Quantum bond vibrations in heptatrienyl, C₇H₉

In a Su–Schrieffer–Heeger model without Coulomb terms, 7 π electrons in all, each of spin ½, move on 7 carbon atoms, bonded along 1–2–3–4–5–6–7. The one-electron matrix h has −t on each of the 6 bonds, and each t is the coordinate of its own untruncated oscillator, with the potential (t − 1)²/κ and the quantum ω. In units of an unstrained bond's hopping, κ = 0.8 and ω = 0.1. Enclose the ground energy E, counted from the free oscillators' zero-point energy.

Bounds are rounded outwards (lower ones down, upper ones up), and both terms of a bond's energy are rounded so as to lower it. The tables' gaps come from the printed numbers.

At t = 1, det(x + h) = x(x² − 2)(x⁴ − 4x² + 2). The occupied Hückel levels are −1.848, −1.414, −0.765, 0, the last singly, which before rounding give −8.055. A Lewis structure that doubles 2–3, 4–5, 6–7, at t = 1.8, gives E ≤ −3·2.8 = −8.4.

At any geometry the electrons' energy is at least −tr|X|, with X = h − μ, and tr|X| ≤ tr(A + XA⁻¹X)/2 for every matrix A > 0. That is quadratic in the t's, so H lies above a set of softened harmonic oscillators. For μ = 0 and a diagonal A, each atom adds −A/2. A bond gains −ct², with c the mean of 1/A on its two atoms, and its ground energy is −c/(1 − κc) + (ω/2)(√(1 − κc) − 1).
A = 2.1, as in McClelland's bound, gives E ≥ −7·1.05 − 6(0.7693 + 0.0107) = −12.03. Better, take A = 1.7 on the two atoms with one bond and 2.3 on the five atoms with two bonds:
two bonds of type 1–2: c = 200/391, 1 − κc = 231/391, energy −0.8659 − 0.0116
four bonds of type 2–2: c = 10/23, 1 − κc = 15/23, energy −0.6667 − 0.0097
So E ≥ −(2·1.7 + 5·2.3)/2 − 2·0.8775 − 4·0.6764 = −11.9106.

From above, relaxing the bonds to t = 1 + κp, with p the bond order, moves the levels to −2.78, −2.18, −1.31, 0, at an elastic cost of 2.261. From the unrounded levels, that determinant gives E ≤ −10.297, and mixing in states with one phonon and one electron–hole pair gives E ≤ −10.320 (20 ms). The tables give upper minus lower bound relative to the upper bound's gain over Hückel, here 2.265. The choice A = |X|, with μ at the Fermi level, makes the inequality exact at one geometry, but here μ lies on the half-filled level, so |X| is singular. The first two rows are worked above, and the last bound is a separate certificate with a full matrix A.
A | E ≥ | gap
a number | −12.03 | 75%
by number of bonds | −11.9106 | 70%
optimized (10 ms) | −10.619 | 13%

The optimized A leaves frequencies of 0.17, 0.32, 0.35, 0.76, 0.79, 0.81 times ω. Against the determinant it loses 0.322, 56% of that in the potential's minimum and 44% in zero-point energy, while the phonon admixture gains 0.023. Uncertified:
bonds | relaxed t | mean t in the lower bound
1–2, 6–7 | 1.68 | 1.68
2–3, 5–6 | 1.39 | 1.38
3–4, 4–5 | 1.53 | 1.52

one change | range of relaxed t | E ≥, optimized A | E ≤ | gap
ω = 0.03 | as above | −10.516 | −10.304 | 9.4%
ω = 0.3 | as above | −10.867 | −10.361 | 22%
ω = 0.5 | as above | −11.077 | −10.394 | 29%
ω = 1 | as above | −11.538 | −10.460 | 45%
κ = 0.1 | 1.05 to 1.08 | −8.410 | −8.337 | 26%
κ = 0.2 | 1.11 to 1.17 | −8.730 | −8.619 | 20%
κ = 0.3 | 1.16 to 1.25 | −9.046 | −8.902 | 17%
κ = 1.2 | 1.56 to 2.05 | −11.897 | −11.461 | 13%
κ = 1.5 | 1.67 to 2.32 | −12.871 | −12.320 | 13%